Two qubits with XY exchange, and one mode with transverse coupling

With Pauli matrices X, Y, Z and an untruncated oscillator a, in units of a's quantum,
H = 0.25(X₁X₂ + Y₁Y₂) + a†a + 0.5X₂(a + a†).
Bound the ground energy E from below, by sums of squares and by constraints on the ground state's moments.

Bounds are rounded outwards (lower ones down, upper ones up). Gaps and percentages come from the printed numbers, unless stated otherwise.

H is real and commutes with X₁X₂ and Y₁Y₂(−1)^(a†a). A Ritz state with up to 8 quanta gives E ≤ −0.67599622, which is S ≈ 0.176 below the uncoupled level at −0.500. Dropping the square A†A with A = 0.5X₂ + a leaves −0.25 + 0.25(X₁X₂ + Y₁Y₂), so E ≥ −0.7500, a gap of 0.42 S.

Any other squares A†A may be dropped too, if what remains acts on the qubits alone. Letting A combine a, a† and qubit operators of the same symmetry gives −0.6867, closing 86% of that gap. Further terms in A, the best pair first, with the runners-up in brackets:
Y₁Y₂a and Y₁Y₂a†: −0.67686, 99% closed (in their place, the pair with Z₁Z₂a would reach about −0.67686 and that with X₁X₂a −0.68669).

Pruned and rounded, such a certificate is H = R + Σ Qᵢⱼvᵢ†vⱼ, with Q positive semidefinite and given by its lower triangle:
v = (X₂, iY₁Z₂, a, a†, Y₁Y₂a, Y₁Y₂a†),
Q = [0.202; 0.137, 0.202; 0.214, 0.036, 0.487; 0.036, 0.036, 0, 0.013; −0.036, −0.214, 0.012, 0, 0.487; −0.036, −0.036, 0, −0.012, 0, 0.013].
Expanding reproduces H's terms with oscillators, here up to adjoints:
X₂a: 0.214 + 0.036 + 0.214 + 0.036 = 0.5
a†a: 0.487 + 0.013 + 0.487 + 0.013 = 1
iY₁Z₂a: −0.036 + 0.036 − 0.036 + 0.036 = 0
Y₁Y₂a†a: 2·0.012 − 2·0.012 = 0
What remains is R = −0.43 + 0.25X₁X₂, whose lowest eigenvalue gives E ≥ −0.68. This short version closes 95% of the first gap.

Allowing every A that is linear in the oscillator is the same as minimizing ⟨H⟩ over moments of degree 2 with all ⟨A†A⟩ ≥ 0, and gives −0.67686. An eigenstate also has ⟨[H, O]⟩ = 0, which that optimum violates. Of the most violated cases, these four gain most, with shares from unrounded bounds:
[H, X₂a] = −0.5 − X₂a − 0.5iY₁Z₂a has the mean 0.0057. Imposed alone, it closes 3.1% of what is left.
[H, X₁a] = −0.5X₁X₂ − X₁a − 0.5iZ₁Y₂a has the mean −0.0057. Imposed alone, it closes 3.1% of what is left.
[H, iY₁Z₂a] = 0.5Y₁Y₂ − 0.5X₂a − iY₁Z₂a + Y₁Y₂a² + Y₁Y₂a†a has the mean −0.0057. Imposed alone, it closes under 1% of what is left.
[H, iZ₁Y₂a] = −0.5Z₁Z₂ − 0.5X₁a − iZ₁Y₂a − Z₁Z₂a² − Z₁Z₂a†a has the mean 0.0057. Imposed alone, it closes under 1% of what is left.
A ground state has ⟨O†[H, O]⟩ ≥ 0 as well, since O cannot lower its energy. One case limits the fourth moment:
O = a²: ⟨X₂a†²a + 2a†²a²⟩ ≤ 0.

In the table O runs over the products whose commutator fits the degree, and ⟨Oᵢ†[H, Oⱼ]⟩ is a positive matrix.
constraints | moments | lower bound | gap/S | time
degree 2: squares | 15 | −0.67686 | 0.0049 | 10 ms
and [H, O] | 15 | −0.67670 | 0.0040 | 10 ms
and O†[H, O] | 15 | −0.67670 | 0.0040 | 30 ms
degree 4: squares alone | 35 | −0.67686 | 0.0049 | 40 ms
and O†[H, O] for O = a² | 35 | −0.6759997 | 2.0e-5 | 30 ms
and [H, O] | 35 | −0.6759992 | 1.7e-5 | 30 ms
and O†[H, O] | 35 | −0.67599624* | 1.1e-7 | 90 ms
*Proved, but the solver was too inaccurate to tell whether these constraints give more.
Squares of degree 4 alone gain nothing, as their quartic terms cannot cancel. The solver's residuals are bounded with the ground state's ‖aᵏψ‖ ≤ 0.5ᵏ, which follows from taking those powers for O. Maximizing ⟨H⟩ under the last row's constraints gives E ≤ −0.6759962 with no trial state.

With ⟨H⟩ held below the Ritz bound, the sixth row encloses these moments of the equal mixture of ground states:
moment | first row's optimum (uncertified) | proved
⟨X₁X₂⟩ | −1.000 | [−1.0000, −0.9999]
⟨Y₁Y₂⟩ | −0.780 | [−0.7811, −0.7810]
⟨X₂a⟩ | −0.376 | [−0.3707, −0.3706]
⟨a²⟩ | 0.188 | [0.1853, 0.1854]
⟨a†a⟩ | 0.144 | [0.1398, 0.1399]